Quantum Max Cut on a graph with 7 vertices and 11 edges

On 7 qubits, hᵢⱼ = (1 − SWAPᵢⱼ)/2 projects on a singlet. Bound the top eigenvalue λ of Σ hᵢⱼ over the 11 edges 1–2, 1–4, 2–3, 2–5, 2–7, 3–4, 4–5, 4–7, 5–6, 5–7, 6–7.

Bounds are rounded outwards (lower ones down, upper ones up). Percentages come from the printed bounds, and the share of λ that the matching achieves is rounded down.

Any state's score bounds λ from below. A maximum cut, {1,3,5,7} | {2,4,6}, misses 5–7, and scores 10/2 as a product state. Singlets on the matching 2–7, 3–4, 5–6 leave 1/4 on the other edges, and score 3 + 8/4 = 5.

From above, a star of d edges has Σh ≤ (d+1)/2, so the positive parts of 2⟨h⟩ − 1 form a fractional matching. Its dual, yᵢ + yⱼ ≥ 1 with y = 1 on {2,4} and 1/2 on {5,6,7} (0 elsewhere), gives λ ≤ (11 + 3.5)/2 = 7.25.

Squares of Hermitian operators are nonnegative, and expand by h² = h and {hᵢⱼ, hᵢₖ} = (hᵢⱼ + hᵢₖ − hⱼₖ)/2. Images are under the 8 symmetries generated by (1 3), (5 7) and (2 4).
  (5 − 2(h₁₂ + h₂₃ + h₂₅ + h₂₇))² = 25 − 10(h₁₂ + h₂₃ + h₂₅ + h₂₇) − 2(h₁₃ + h₁₅ + h₁₇ + h₃₅ + h₃₇ + h₅₇), weight 3, 2 images
  (3 − 2(h₅₆ + h₅₇ + h₆₇))² = 9 − 6(h₅₆ + h₅₇ + h₆₇), weight 5
The weighted sum is ≥ 0, with constant 2×3×25 + 5×9 = 195. Dropping non-edges, each coefficient of −h should reach 30:
  1–2, 1–4, 2–3, 3–4: 3×10 = 30
  2–5, 2–7, 4–5, 4–7: 3×10 = 30
  5–6, 6–7: 5×6 = 30
  5–7: 2×3×2 + 5×6 = 42
So λ ≤ 195/30 = 6.5.

Diagonalization certifies 6.38294 ≤ λ ≤ 6.38295. Measured from the lower end, the stars are 14% off and these squares 1.8%. At level k of a hierarchy, a semidefinite program finds the best sum of squares of degree-k polynomials in Paulis or swaps:
  Pauli level 1 (9 moments): λ ≤ 9.5001, 49% off
  swap level 1 (36 moments): λ ≤ 6.3874, 0.070% off
  Pauli level 2 (36 moments): λ ≤ 6.38328, 0.0053% off
  swap level 2 (59 moments, 0.3 s): λ ≤ 6.38295, <0.001% off

Uncertified ⟨h⟩ at swap level 1 (in brackets, the top eigenstate), for one edge of each symmetry class: 0.64 (0.64) on 1–2, 0.59 (0.59) on 2–5, 0.72 (0.72) on 5–6, 0.002 (0.00) on 5–7.

Total spin 7/2 scores 0. For each lower total spin S, the top eigenvalue, and its bound from swap level 1 with ⟨hS²⟩ = S(S+1)⟨h⟩ imposed:
  S = 5/2, irrep [6,1], dimension 7 − 1 = 6: x/2 ≈ 3.162, where x³ − 11x² + 34x − 28 = 0; bound 3.162
  S = 3/2, irrep [5,2], dimension 21 − 7 = 14: 5.305; bound 5.309
  S = 1/2, irrep [4,3], dimension 35 − 21 = 14: x/2 ≈ 6.383, where x⁴ − 34x³ + 415x² − 2146x + 3940 = 0; bound 6.384
Only S = 1/2 has a bound reaching λ.

By the printed squares alone, the matching achieves 5/6.5 ≥ 76.9% of λ.